Temple and Lehmann bounds for the Buckingham polarization potential in the p wave

In the continuum in three dimensions, H = −∇² + V(r) (ħ = 1, mass ½), with V(r) = −80/(1 + r²)². Bound the lowest level E with ℓ = 1, using N-term polynomials in r times r² e^(−4r) or in r² times r² e^(−4r²) as reduced radial functions. Errors are relative to the binding energy.

Bounds are rounded outwards (lower ones down, upper ones up), and Temple's parameter ρ is rounded down. Errors and the gap come from the printed numbers.

Temple's bound, E ≥ ⟨H⟩ − σ²/(ρ − ⟨H⟩) with σ² = ⟨H²⟩ − ⟨H⟩², follows from (H − E)(H − ρ) ≥ 0. It needs a ρ above ⟨H⟩ and no higher than the rest of this sector's spectrum. Interval arithmetic shows V + 2/r² ≥ −2.97 + 3.861396/sinh²(1.4r) − 74.609556 sech²(1.4r). That Pöschl–Teller potential, a constant plus α²s(s − 1)/sinh²(αr) − α²b(b + 1) sech²(αr) with α = 1.4, s = 1.99 and b = 5.69, adds −α²(b − s − 2n)² to that constant for n nodes. It therefore has its second level at −2.97 − (1.4·1.7)² ≈ −8.63, so take ρ = −9. For reference, node counting gives −29.4982582 < E < −29.4982581. The tables give the N-term Ritz upper bound, that state's variance and Temple bound, and Lehmann's lower bound. Brackets give errors from the middle of the node count's interval.

For u = r² e^(−4r), Hu/u = 16/r − 16 − 80/(1 + r²)². ⟨1/r⟩ = 2 and ⟨1/(1 + r²)²⟩ ≈ 0.5494744, so ⟨H⟩ ≈ −27.95795. The square is 256/r² − 512/r + 256 − 2560/(r(1 + r²)²) + 2560/(1 + r²)² + 6400/(1 + r²)⁴, so ⟨H²⟩ ≈ 1365.3333 − 1024.0000 + 256.0000 − 3344.5165 + 1406.6545 + 2231.1923 ≈ 890.664 and σ² ≈ 109.017. Temple subtracts 109.017/18.9580 ≈ 5.750.
With u normalized and ru added, the matrices of 1, H and H² are S ≈ [[1, 0.625], [0.625, 0.46875]], H ≈ [[−27.958, −16.7635], [−16.7635, −10.491]] and G ≈ [[890.664, 467.689], [467.689, 283.871]]. From the unrounded entries, Ritz's equation is λ² + 33.8162λ + 157.329 ≈ 0. Lehmann's bound, the best Temple bound in the span, is the root below ρ of det(G − ρH − λ(H − ρS)), here λ² − 105.108λ − 4012.46 ≈ 0.
N | Ritz | its σ² | its Temple bound | Lehmann
1 | −27.95 (5.2%) | 109 | −33.8 (15%) | −33.8 (15%)
2 | −28.2 (4.4%) | 160 | −36.6 (24%) | −29.76 (0.89%)
3 | −28.95 (1.9%) | 45.3 | −31.3 (6.1%) | −29.64 (0.48%)
4 | −29.419 (0.27%) | 5.53 | −29.69 (0.65%) | −29.61 (0.38%)
6 | −29.475 (0.079%) | 7.89 | −29.87 (1.3%) | −29.566 (0.23%)
8 | −29.4958 (0.0083%) | 0.303 | −29.511 (0.043%) | −29.5044 (0.021%)
At N = 8 (1.2 s), the Ritz state's innermost 1% of probability carries 33% of σ², and its outermost 1% carries 21%.

For u = r² e^(−4r²), Hu/u = 40 − 64r² − 80/(1 + r²)². ⟨r²⟩ = 5/16 = 0.3125 and ⟨1/(1 + r²)²⟩ ≈ 0.615206, so ⟨H⟩ ≈ −29.2165. The square is 1600 − 5120r² + 4096r⁴ − 6400/(1 + r²)² + 10240r²/(1 + r²)² + 6400/(1 + r²)⁴, so ⟨H²⟩ ≈ 1600.000 − 1600.000 + 560.000 − 3937.321 + 1660.317 + 2583.364 ≈ 866.360 and σ² ≈ 12.756. Temple subtracts 12.756/20.217 ≈ 0.6310.
Adding r²u gives S ≈ [[1, 0.3125], [0.3125, 0.136719]], H ≈ [[−29.2165, −9.22123], [−9.22123, −3.04416]] and G ≈ [[866.36, 277.139], [277.139, 92.0138]]. From the unrounded entries, Ritz's equation is λ² + 32.6486λ + 100.062 ≈ 0. Lehmann's is λ² + 19.9231λ − 294.356 ≈ 0.
N | Ritz | its σ² | its Temple bound | Lehmann
1 | −29.21 (0.98%) | 12.8 | −29.85 (1.2%) | −29.85 (1.2%)
2 | −29.22 (0.94%) | 13.2 | −29.88 (1.3%) | −29.81 (1.1%)
3 | −29.4879 (0.035%) | 0.683 | −29.522 (0.080%) | −29.519 (0.070%)
4 | −29.4888 (0.032%) | 0.756 | −29.526 (0.094%) | −29.513 (0.050%)
6 | −29.49777 (0.0017%) | 0.0505 | −29.5003 (0.0069%) | −29.49923 (0.0033%)
8 | −29.498224 (0.00012%) | 0.00413 | −29.49843 (0.00058%) | −29.498347 (0.00030%)
At N = 8 (1.4 s), the Ritz state's innermost 1% of probability carries 12% of σ², and its outermost 1% carries 46%. The node count's ρ = −8.5 would take Lehmann's bound to −29.498315 (0.00019%).

With ρ = −9, the tables give at best −29.498347 ≤ E ≤ −29.498224, a gap of 0.00042%.